Density-matrix conditions for a seven-site cluster with 14 bonds in the Hubbard model

The seven sites have one orbital each, and the 14 bonds are 1–2–3–4–5–6, 1–3, 1–4, 1–5, 1–6, 2–4, 2–5, 2–6, 2–7 and 3–5. The Hamiltonian is H = −t Σ hᵢⱼ + U Σ nᵢ↑nᵢ↓, where hᵢⱼ = Σσ (c†ᵢσ cⱼσ + h.c.) hops along a bond. Here t = 1 and U = 6, so energies are in units of t.

We bound E₀, the lowest energy of this finite lattice model with six electrons and any spin, by minimizing ⟨H⟩ under conditions that every two-electron density matrix obeys. The dual solutions are verified in interval arithmetic.

Bounds are rounded outwards (lower ones down, upper ones up). Gaps, gains and their percentages come from the printed numbers.

The one-electron levels are −4.474, −0.510, −0.328, 1 (twice), 1.400 and 1.912, so six free electrons close a shell below a gap of 1.328. The best determinant found, which breaks spin symmetry with |n↑ − n↓| up to 0.88, gives E₀ ≤ −4.694 and a Lanczos vector of spin 0 over 1225 determinants gives E₀ ≤ −5.705, a correlation energy of 1.011.

Averaged over spin rotations and the four permutations of the sites that preserve H, the one- and two-electron density matrices have 287 distinct entries, which fix ⟨H⟩ and are tied by ⟨Σnᵢ⟩ = 6 and ⟨c†c(Σnᵢ − 6)⟩ = 0. Condition D asks for ⟨A†A⟩ ≥ 0 for every combination A of products cc, which gives blocks of 28 singlet and 21 triplet pairs. Alone, it lets all 15 electron pairs take the ground state of two electrons with the one-body terms divided by 5. That energy is at least −1.5099 for a singlet and −0.9969 for a triplet, so E₀ ≥ 15×(−1.5099) = −22.6485. This puts 5.42 electrons in one orbital.

Q does the same for c†c†, and G for c†c less a constant, with 49 charge and 49 spin operators. T1 and T2 ask for ⟨A†A + AA†⟩ ≥ 0 with A made of ccc or of c†cc, in which three-electron terms cancel; T2 has 343 spin-½ and 147 spin-3/2 operators. Symmetry splits the blocks further.

conditions | largest block | seconds | E₀ ≥ | gap/correlation energy
DQ | 17 | 0.09 | −7.593 | 187%
DG | 27 | 0.1 | −6.383 | 67%
DQG | 27 | 0.1 | −6.329 | 62%
DQG + T1 | 50 | 0.2 | −6.143 | 43%
DQG + T2 terms within a bond | 47 | 0.2 | −6.319 | 61%
DQG + T2 terms on any two sites | 71 | 0.2 | −6.233 | 52%
DQG + T1 + T2 | 155 | 2.0 | −5.934 | 23%

The optima found violate the missing conditions by these lowest eigenvalues, for A with a unit vector of coefficients over distinct products of spin orbitals.

optimum | Q (singlet, triplet) | G (charge, spin) | T1 (spin ½, 3/2) | T2 (spin ½, 3/2)
D | −1.8, −1.8 | −1.4, −11 | −1.9, −1.9 | −11, −11
DQ | imposed | −0.36, −0.45 | −0.14, −0.11 | −0.52, −0.53
DG | −0.12, ≥ 0 | imposed | −0.15, −0.032 | −0.16, −0.049
DQG | imposed | imposed | −0.054, −0.019 | −0.069, −0.047
DQG + T1 | imposed | imposed | imposed | −0.034, −0.034

A most violated T2 operator at the DQG optimum has 3%, 68% and 29% of its weight on one, two and three sites. Of the 0.395 that T1 and T2 gain together, T1 alone brings 47% and T2 within bonds 3%. Taking one block out of DQG lowers its unrounded bound by 0.843 for D's singlets, 0.401 for G's spin block, 0.117 for G's charge block, 0.055 for Q's singlets and 0.005 for D's triplets, and by under 0.001 for Q's triplets. Some of the uncertified optimal moments compare with the symmetry-averaged trial state's as follows.

moment | DQ | DQG | all five | trial state
⟨n₁⟩ | 0.780 | 0.814 | 0.782 | 0.718
⟨n₂⟩ | 0.876 | 0.875 | 0.898 | 0.995
⟨n₃⟩ | 0.859 | 0.838 | 0.846 | 0.855
⟨n₆⟩ | 0.890 | 0.876 | 0.868 | 0.848
⟨n₇⟩ | 0.957 | 0.945 | 0.979 | 1.012
⟨n₁↑n₁↓⟩ | 0.007 | 0.023 | 0.033 | 0.039
⟨n₂↑n₂↓⟩ | 0.027 | 0.040 | 0.063 | 0.084
⟨n₃↑n₃↓⟩ | 0.014 | 0.027 | 0.033 | 0.043
⟨n₆↑n₆↓⟩ | 0.026 | 0.041 | 0.044 | 0.059
⟨n₇↑n₇↓⟩ | 0.029 | 0.031 | 0.040 | 0.055
⟨h₁₂⟩ | 0.325 | 0.349 | 0.295 | 0.147
⟨h₁₃⟩ | 0.336 | 0.383 | 0.392 | 0.345
⟨h₁₅⟩ | 0.939 | 0.668 | 0.774 | 1.142
⟨h₁₆⟩ | 0.828 | 0.717 | 0.735 | 0.861
⟨h₂₃⟩ | 0.344 | 0.362 | 0.377 | 0.324
⟨S₁·S₂⟩ | −0.056 | −0.026 | −0.017 | 0.024
⟨S₁·S₃⟩ | −0.039 | −0.050 | −0.048 | −0.003
⟨S₁·S₅⟩ | −0.438 | −0.176 | −0.185 | −0.292
⟨S₁·S₆⟩ | −0.291 | −0.163 | −0.162 | −0.156
natural occupation 2 | 1.765 | 1.511 | 1.461 | 1.608
natural occupation 3 | 1.485 | 1.293 | 1.341 | 1.553
natural occupation 4 | 0.311 | 0.480 | 0.395 | 0.410
natural occupation 5 | 0.221 | 0.352 | 0.394 | 0.287

As U varies, the first three rungs give these lower bounds.

U | best determinant | trial spin | E₀ ≤ | DQ | DG | DQG | last gap/correlation energy
−4 | −17.813 | 0 | −18.332 | −61.236 | −18.535 | −18.461 | 25%
1 | −9.1409 | 0 | −9.2338 | −9.425 | −9.2501 | −9.2437 | 11%
2 | −7.721 | 0 | −8.127 | −8.696 | −8.208 | −8.179 | 13%
4 | −5.631 | 0 | −6.619 | −7.938 | −6.976 | −6.915 | 30%
8 | −4.131 | 0 | −5.112 | −7.402 | −6.049 | −5.999 | 90%
16 | −3.026 | 0 | −3.998 | −7.078 | −5.509 | −5.451 | 149%